Where Temple's bound loses for ¹A′, ³A′ and ³A″ in BeHeH⁵⁺ (isosceles triangle with apex angle 120°, R = 1 bohr)

Two electrons move in the continuum around fixed nuclei: Be and He are each a distance R from H, at an angle of 120°, where R = 1. In atomic units Ĥ = h₁ + h₂ + 1/r₁₂, with h = −∇²/2 − 4/r_Be − 1/r_H − 2/r_He. Energies omit the nuclear repulsion, 2/1 + 4/1 + 8/1.732 ≈ 10.619. The point group is Cs, with Be at (0.62, 0, 0), H at (−0.29, −0.40, 0) and He at (−1.10, 0.20, 0). In each of the sectors ¹A′ (totally symmetric), ³A′ and ³A″ (transforming like z), the levels are E₀ ≤ E₁ ≤ …, with each multiplet counted once. How is a trial function's residual spread over kinetic energy, and what does weighting it gain?

Bounds are rounded outwards (lower ones and ρ down, upper ones up), and gaps and percentages come from the printed numbers. Gaps, w and w·m are rounded up, and shares of ‖r‖² down.

Certified lower bounds on the levels of h include −10.192 (1a′), −5.697 (2a′), −4.178 (3a′), −3.920 (1a″), −3.683 (4a′), −2.667 (2a″) and −2.259 (3a″). Their sums bound the levels of Ĥ, as the repulsion is positive. Bazley's projection, 1/r₁₂ ≥ (Q r₁₂ Q)⁻¹ with Q spanned by the pairs of 36 orbitals, restores part of it:

sector | some low configurations without repulsion | Bazley's E₀ ≥ | Bazley's E₁ ≥
¹A′ | (1a′)² −20.384, 1a′ 2a′ −15.889, 1a′ 3a′ −14.370 | −18.275 | −15.083
³A′ | 1a′ 2a′ −15.889, 1a′ 3a′ −14.370, 1a′ 4a′ −13.875 | −15.152 | −13.533
³A″ | 1a′ 1a″ −14.112, 1a′ 2a″ −12.859, 1a′ 3a″ −12.451 | −13.232 | −12.244

For a normalized ψ of K symmetrized correlated Gaussians, λ = ⟨Ĥ⟩ is an upper bound and r = (Ĥ − λ)ψ is the residual. If λ < ρ ≤ E₁, then (Ĥ − E₀)(Ĥ − ρ) ≥ 0, which gives Temple's E₀ ≥ λ − ‖r‖²/(ρ − λ). Even with half its kinetic energy, h is certified to stay above −19.9. So with T the electrons' kinetic energy and any s > 0, Ĥ + c ≥ (T + s)/2 for c = 39.8 + s/2. Dividing the product by Ĥ + c discounts the residual's short wavelengths, and gives the weighted bound E₀ ≥ λ − μ(ρ + c)/(ρ − λ) for a certified μ ≥ 2⟨r|(T + s)⁻¹|r⟩. Both norms are rounded up far enough to cover the rounding of λ.

Both norms come from m(t) = ⟨r|exp(−tT)|r⟩, in which kinetic energies above about 1/t are damped: ‖r‖² = m(0), and μ must be at least 2∫exp(−st)m(t)dt over t > 0. That integrand is convex, so trapezoids overestimate it, and any μ ≥ Σ w·m will do. The weight w is exp(−st) times the lengths of the intervals beside t, with 2/s for the unbounded one. Each sector's first table has m for several bases, and that sum for the largest, all rounded up. Its second compares some smaller bases' gaps with their error, estimated by the height δ of their λ above the best one.

¹A′ has ρ = −15.083, s = 10 and c = 44.8:

t | m, K = 16 | m, K = 64 | m, K = 256 | w | w·m
0 | 24.5 | 3.73 | 1.01 | 2.00×10⁻⁷ | 2.02×10⁻⁷
2×10⁻⁷ | not computed | not computed | 0.0636 | 1.00×10⁻⁶ | 6.36×10⁻⁸
1×10⁻⁶ | not computed | not computed | 0.0114 | 4.80×10⁻⁶ | 5.48×10⁻⁸
5×10⁻⁶ | not computed | 0.232 | 0.00278 | 1.90×10⁻⁵ | 5.29×10⁻⁸
2×10⁻⁵ | 8.78 | 0.0936 | 0.00108 | 9.50×10⁻⁵ | 1.03×10⁻⁷
0.0001 | 2.73 | 0.0336 | 0.000423 | 0.000480 | 2.04×10⁻⁷
0.0005 | 0.807 | 0.0102 | 0.000152 | 0.00190 | 2.89×10⁻⁷
0.002 | 0.256 | 0.00314 | 5.08×10⁻⁵ | 0.00932 | 4.74×10⁻⁷
0.01 | 0.0613 | 0.000769 | 9.90×10⁻⁶ | 0.0435 | 4.31×10⁻⁷
0.05 | 0.00950 | 0.000134 | 1.29×10⁻⁶ | 0.116 | 1.50×10⁻⁷
0.2 | 0.00149 | 1.60×10⁻⁵ | 1.64×10⁻⁷ | 0.0474 | 7.78×10⁻⁹

The sum is at most 2.04×10⁻⁶. With μ = 2.04×10⁻⁶ and λ = −18.0438099 the gap is 2.04×10⁻⁶·29.717/2.9608099 ≤ 0.0000205, against Temple's 1.01/2.9608099 ≤ 0.342. So E₀ ∈ [−18.0438304, −18.0438099].

K | λ | δ | ‖r‖² | μ | Temple gap/δ | weighted gap/δ
1 | −16.617 | 1.43 | 133 | 2.50 | 61 | 34
2 | −17.681 | 0.363 | 118 | 0.726 | 125 | 23
4 | −17.946 | 0.0978 | 74.9 | 0.193 | 267 | 20
8 | −18.020 | 0.0238 | 42.3 | 0.0490 | 605 | 21

³A′ has ρ = −13.533, s = 10 and c = 44.8:

t | m, K = 16 | m, K = 64 | m, K = 256 | w | w·m
0 | 23.5 | 4.56 | 0.907 | 1.00×10⁻⁶ | 9.07×10⁻⁷
1×10⁻⁶ | not computed | not computed | 0.0523 | 5.00×10⁻⁶ | 2.62×10⁻⁷
5×10⁻⁶ | not computed | not computed | 0.0164 | 1.90×10⁻⁵ | 3.12×10⁻⁷
2×10⁻⁵ | not computed | 0.542 | 0.00614 | 9.50×10⁻⁵ | 5.84×10⁻⁷
0.0001 | 5.80 | 0.194 | 0.00188 | 0.000480 | 9.03×10⁻⁷
0.0005 | 2.10 | 0.0531 | 0.000589 | 0.00190 | 1.12×10⁻⁶
0.002 | 0.856 | 0.0179 | 0.000210 | 0.00932 | 1.96×10⁻⁶
0.01 | 0.208 | 0.00423 | 5.13×10⁻⁵ | 0.0435 | 2.24×10⁻⁶
0.05 | 0.0440 | 0.000689 | 8.36×10⁻⁶ | 0.116 | 9.70×10⁻⁷
0.2 | 0.00775 | 9.13×10⁻⁵ | 1.13×10⁻⁶ | 0.0474 | 5.36×10⁻⁸

The sum is at most 9.32×10⁻⁶. With μ = 9.32×10⁻⁶ and λ = −15.129357 the gap is 9.32×10⁻⁶·31.267/1.596357 ≤ 0.000183, against Temple's 0.907/1.596357 ≤ 0.569. So E₀ ∈ [−15.129540, −15.129357].

K | λ | δ | ‖r‖² | μ | Temple gap/δ | weighted gap/δ
1 | −13.636 | 1.49 | 81.2 | 2.12 | 529 | 432
2 | −14.612 | 0.517 | 78.8 | 0.716 | 141 | 40
4 | −14.944 | 0.185 | 56.8 | 0.258 | 218 | 31
8 | −15.065 | 0.0644 | 38.4 | 0.0939 | 389 | 30
16 | −15.112 | 0.0174 | 23.5 | 0.0317 | 855 | 36

³A″ has ρ = −12.244, s = 10 and c = 44.8:

t | m, K = 16 | m, K = 64 | m, K = 256 | w | w·m
0 | 13.7 | 4.56 | 1.42 | 5.00×10⁻⁶ | 7.10×10⁻⁶
5×10⁻⁶ | not computed | 0.804 | 0.0403 | 2.00×10⁻⁵ | 8.06×10⁻⁷
2×10⁻⁵ | not computed | 0.236 | 0.0186 | 9.50×10⁻⁵ | 1.77×10⁻⁶
0.0001 | 1.66 | 0.0740 | 0.00752 | 0.000480 | 3.61×10⁻⁶
0.0005 | 0.673 | 0.0281 | 0.00243 | 0.00190 | 4.62×10⁻⁶
0.002 | 0.262 | 0.0115 | 0.000978 | 0.00932 | 9.12×10⁻⁶
0.01 | 0.0881 | 0.00322 | 0.000333 | 0.0435 | 1.45×10⁻⁵
0.05 | 0.0211 | 0.000618 | 6.99×10⁻⁵ | 0.116 | 8.11×10⁻⁶
0.2 | 0.00319 | 8.67×10⁻⁵ | 9.45×10⁻⁶ | 0.0474 | 4.48×10⁻⁷

The sum is at most 5.01×10⁻⁵. With μ = 5.01×10⁻⁵ and λ = −13.20403 the gap is 5.01×10⁻⁵·32.556/0.96003 ≤ 0.00170, against Temple's 1.42/0.96003 ≤ 1.48. So E₀ ∈ [−13.20573, −13.20403].

K | λ | δ | ‖r‖² | μ | Temple gap/δ | weighted gap/δ
2 | −12.850 | 0.354 | 71.5 | 0.545 | 333 | 83
4 | −13.090 | 0.114 | 51.5 | 0.165 | 534 | 56
8 | −13.171 | 0.0330 | 26.0 | 0.0462 | 850 | 49

At most 2.72 m(t) of ‖r‖² can lie at kinetic energies T < 1/t, so the rest lies higher. That share is shown for the largest basis, using a lower bound on its ‖r‖². The table also gives the factors by which the error and the two norms fall as K grows, and the enclosure's width relative to the ionization energy (the ion's ground energy, from a separate trial function, less this level's upper bound: −10.181 + 18.043 = 7.862 for ¹A′, −10.181 + 15.129 = 4.948 for ³A′, −10.181 + 13.204 = 3.023 for ³A″).

sector | share of ‖r‖² | K | δ falls by | μ by | ‖r‖² by | width | seconds for the largest basis
¹A′ | 1 − 2.72·0.0636/1.00 ≥ 82% at T > 5000000 | 2 → 8 | 15 | 15 | 2.8 | 0.00026% | 55
³A′ | 1 − 2.72·0.0523/0.906 ≥ 84% at T > 1000000 | 4 → 16 | 11 | 8.1 | 2.4 | 0.0037% | 59
³A″ | 1 − 2.72·0.0403/1.40 ≥ 92% at T > 200000 | 2 → 8 | 11 | 12 | 2.8 | 0.056% | 69